Proving the ground-state spin of a seven-site cluster with 12 bonds as a site energy varies

The seven sites have one orbital each, and the 12 bonds are 1–2–3–4–5, 6–7, 1–3, 1–7, 2–4, 2–5, 2–6, 3–5 and 3–6. The Hamiltonian is H = −t Σ hᵢⱼ + U Σ nᵢ↑nᵢ↓, where hᵢⱼ = Σσ (c†ᵢσ cⱼσ + h.c.) hops along a bond. Here t = −1 and U = 8, so energies are in units of |t|.

Let H(λ) be this Hamiltonian with the energy of sites 2 and 3 raised by λ. E(S) is the finite model's lowest energy with five electrons and total spin S. Which spin is lowest at each point of 1 ≤ λ ≤ 3?

Lower bounds are rounded down, intervals where the spin is proved are rounded inwards, and those that contain a crossing outwards. Percentages come from the printed intervals.

Values on a grid prove nothing in between, but each E is a minimum of functions linear in λ, and so is concave. It therefore lies above the chord through any two lower bounds, between their points, and below the straight line ⟨H(λ)⟩ of any one trial state, whose slope is that state's occupation of the shifted sites. The lower bounds below come from verified Cholesky factorizations (the numbers of multiplets are 490 for S = 1/2 and 224 for S = 3/2; 0.4 s in all), and the lines from the lowest state at each point, rounded upwards.

λ | E(1/2) ≥ | line above E(1/2) | E(3/2) ≥ | line above E(3/2) | other spins ≥
1 | −3.9094 | −5.2482 + 1.3389λ | −4.1929 | −5.6425 + 1.4497λ | −3.5584
1.6 | −3.3312 | −4.3032 + 0.6076λ | −3.3409 | −5.5667 + 1.3912λ | −2.7346
1.615 | −3.3222 | −4.2978 + 0.6042λ | −3.3201 | −5.5645 + 1.3899λ | −2.7144
2 | −3.1050 | −4.1575 + 0.5264λ | −2.9070 | −4.0138 + 0.5535λ | −2.2018
3 | −2.6581 | −3.7921 + 0.3781λ | −2.4660 | −3.5153 + 0.3498λ | −1.6243

The lines above E(1/2) from λ = 2 and 3 meet at λ ≈ 2.464, at a height of −2.8605. The nearest rival chord, under E(3/2), is at −2.7024 there and clears both ends too, so S = 1/2 on that whole interval. Between λ = 1.6 and 1.615, the chord under E(1/2) minus the line −5.5667 + 1.3912λ above E(3/2) goes from 0.00958 to −0.002288, which gives S = 3/2 from 1.6 up to 1.6121. Between λ = 2 and 1.615, the chord under E(3/2) minus the line −4.1575 + 0.5264λ above E(1/2) goes from 0.1977 to −0.012736, which gives S = 1/2 from 2 down to 1.639. The points were chosen one at a time, each near the middle of a long stretch that was still open. Using every interval's chords and the lines from its two ends, they decide this much:

point added | proved | share of the range left open
1 and 3 | S = 3/2 on (1, 1.34); S = 1/2 on (2.61, 3) | 64%
2 | S = 3/2 on (1, 1.43); S = 1/2 on (1.74, 3) | 16%
1.6 | S = 3/2 on (1, 1.611); S = 1/2 on (1.621, 3) | 0.50%
1.615 | S = 3/2 on (1, 1.6121); S = 1/2 on (1.6126, 3) | 0.025%

The quartet and the doublet cross somewhere in 1.6121 ≤ λ ≤ 1.6126. At λ = 1.615 their lines' slopes are 1.3899 and 0.6042, so raising λ favours the doublet.